Local energies for hard-core bosons on a strip of four triangles

The bonds ⟨ij⟩ are 1–2, 1–3, 2–3, 2–4, 3–4, 3–5, 4–5, 4–6, 5–6. N bosons, at most one to a site, have H = Σ [V nᵢnⱼ − t(bᵢ†bⱼ + bⱼ†bᵢ)]. Enclose the lowest eigenvalue E₀ for
  (a) N = 3; t = 1; V = −1
  (b) N = 3; t = 1; V = −4

Bounds are rounded outwards (lower ones down, upper ones up). Percentages come from the rounded numbers as printed.

(a) No off-diagonal element is positive, so by Perron–Frobenius some ground state is nonnegative and has every symmetry. Up to the site permutation (1 6)(2 5)(3 4), the amplitudes (with their weights) are ψ₁ on 111000 (2), ψ₂ on 110100 (2), ψ₃ on 110010 (2), ψ₄ on 110001 (2), ψ₅ on 101100 (2), ψ₆ on 101010 (2), ψ₇ on 101001 (2), ψ₈ on 100110 (2), ψ₉ on 011100 (2), ψ₁₀ on 011010 (2). The weight w counts the configurations that share an amplitude. H is symmetric for the squared norm Σ wψ², and ⟨H⟩ = Σ wψ(Hψ)/Σ wψ². On the amplitudes, H acts as
  (Hψ)₁ = −3ψ₁ − ψ₂ − ψ₃ − ψ₅
  (Hψ)₂ = −ψ₁ − 2ψ₂ − ψ₃ − ψ₄ − ψ₅ − ψ₉
  (Hψ)₃ = −ψ₁ − ψ₂ − ψ₃ − ψ₄ − ψ₆ − ψ₈ − ψ₁₀
  (Hψ)₄ = −ψ₂ − ψ₃ − ψ₄ − 2ψ₇ − ψ₈
  (Hψ)₅ = −ψ₁ − ψ₂ − 2ψ₅ − ψ₆ − ψ₇ − ψ₈ − ψ₉
  (Hψ)₆ = −ψ₃ − ψ₅ − 2ψ₆ − ψ₇ − ψ₈ − ψ₁₀
  (Hψ)₇ = −2ψ₄ − ψ₅ − ψ₆ − 2ψ₇ − ψ₈
  (Hψ)₈ = −ψ₃ − ψ₄ − ψ₅ − ψ₆ − ψ₇ − ψ₈ − ψ₉ − ψ₁₀
  (Hψ)₉ = −ψ₂ − ψ₅ − ψ₈ − 3ψ₉ − 2ψ₁₀
  (Hψ)₁₀ = −ψ₃ − ψ₆ − ψ₈ − 2ψ₉ − 3ψ₁₀
The row sums are −6, −7, −7, −6, −8, −7, −7, −8, −8, −8, so E₀ ≥ −8 (Gershgorin).

For any positive ψ, the lowest level is a weighted average of the entry-by-entry ratios Hψ/ψ, as the overlap of ψ with that nonnegative ground state shows. So the least ratio is a lower bound (Barta), while ⟨H⟩ is an upper bound. ψ = (10, 13, 14, 11, 16, 15, 13, 17, 19, 19) gives Hψ = (−73, −96, −99, −81, −119, −109, −96, −124, −141, −141), with ratios of about −7.3, −7.38, −7.07, −7.36, −7.44, −7.27, −7.38, −7.29, −7.42, −7.42. The least gives E₀ ≥ −119/16 = −7.4375, and ⟨H⟩ = (−1460 − 2496 − 2772 − 1782 − 3808 − 3270 − 2496 − 4216 − 5358 − 5358)/(200 + 338 + 392 + 242 + 512 + 450 + 338 + 578 + 722 + 722) ≤ −7.3466.

ψ = (37, 49, 50, 41, 61, 55, 49, 63, 73, 72) gives Hψ = (−271, −360, −367, −301, −448, −405, −359, −464, −536, −530), with ratios of about −7.32, −7.35, −7.34, −7.34, −7.34, −7.36, −7.33, −7.37, −7.34, −7.36. The least gives E₀ ≥ −464/63 ≥ −7.3651, and ⟨H⟩ = (−20054 − 35280 − 36700 − 24682 − 54656 − 44550 − 35182 − 58464 − 78256 − 76320)/(2738 + 4802 + 5000 + 3362 + 7442 + 6050 + 4802 + 7938 + 10658 + 10368) ≤ −7.3487.

Hence −7.3651 ≤ E₀ ≤ −7.3487, a gap of 0.38% of the trial energy's depth below the best unsymmetrized configuration (at −3). Numerically (uncertified) E₀ ≈ −7.34874, so the lower bound has over 99% of the slack.

(b) Now
  (Hψ)₁ = −12ψ₁ − ψ₂ − ψ₃ − ψ₅
  (Hψ)₂ = −ψ₁ − 8ψ₂ − ψ₃ − ψ₄ − ψ₅ − ψ₉
  (Hψ)₃ = −ψ₁ − ψ₂ − 4ψ₃ − ψ₄ − ψ₆ − ψ₈ − ψ₁₀
  (Hψ)₄ = −ψ₂ − ψ₃ − 4ψ₄ − 2ψ₇ − ψ₈
  (Hψ)₅ = −ψ₁ − ψ₂ − 8ψ₅ − ψ₆ − ψ₇ − ψ₈ − ψ₉
  (Hψ)₆ = −ψ₃ − ψ₅ − 8ψ₆ − ψ₇ − ψ₈ − ψ₁₀
  (Hψ)₇ = −2ψ₄ − ψ₅ − ψ₆ − 5ψ₇ − ψ₈
  (Hψ)₈ = −ψ₃ − ψ₄ − ψ₅ − ψ₆ − ψ₇ − 4ψ₈ − ψ₉ − ψ₁₀
  (Hψ)₉ = −ψ₂ − ψ₅ − ψ₈ − 12ψ₉ − 2ψ₁₀
  (Hψ)₁₀ = −ψ₃ − ψ₆ − ψ₈ − 2ψ₉ − 9ψ₁₀
The row sums are −15, −13, −10, −9, −14, −13, −10, −11, −17, −14, so E₀ ≥ −17.

ψ = (3, 3, 2, 1, 3, 2, 1, 2, 6, 4) gives Hψ = (−44, −39, −23, −13, −41, −28, −14, −27, −88, −54), with ratios of about −14.67, −13, −11.5, −13, −13.67, −14, −14, −13.5, −14.67, −13.5. The least gives E₀ ≥ −44/3 ≥ −14.6667, and ⟨H⟩ = (−264 − 234 − 92 − 26 − 246 − 112 − 28 − 108 − 1056 − 432)/(18 + 18 + 8 + 2 + 18 + 8 + 2 + 8 + 72 + 32) = −433/31 ≤ −13.9677.

ψ = (9, 7, 4, 3, 8, 5, 3, 5, 18, 10) gives Hψ = (−127, −98, −55, −34, −111, −70, −39, −71, −256, −140), with ratios of about −14.11, −14, −13.75, −11.33, −13.875, −14, −13, −14.2, −14.22, −14. The least gives E₀ ≥ −128/9 ≥ −14.2223, and ⟨H⟩ = (−2286 − 1372 − 440 − 204 − 1776 − 700 − 234 − 710 − 9216 − 2800)/(162 + 98 + 32 + 18 + 128 + 50 + 18 + 50 + 648 + 200) = −9869/702 ≤ −14.0584.

Hence −14.2223 ≤ E₀ ≤ −14.0584, a gap of 8.0% of the trial energy's depth below the best unsymmetrized configuration (at −12). Numerically E₀ ≈ −14.0785, so the lower bound has 88% of the slack.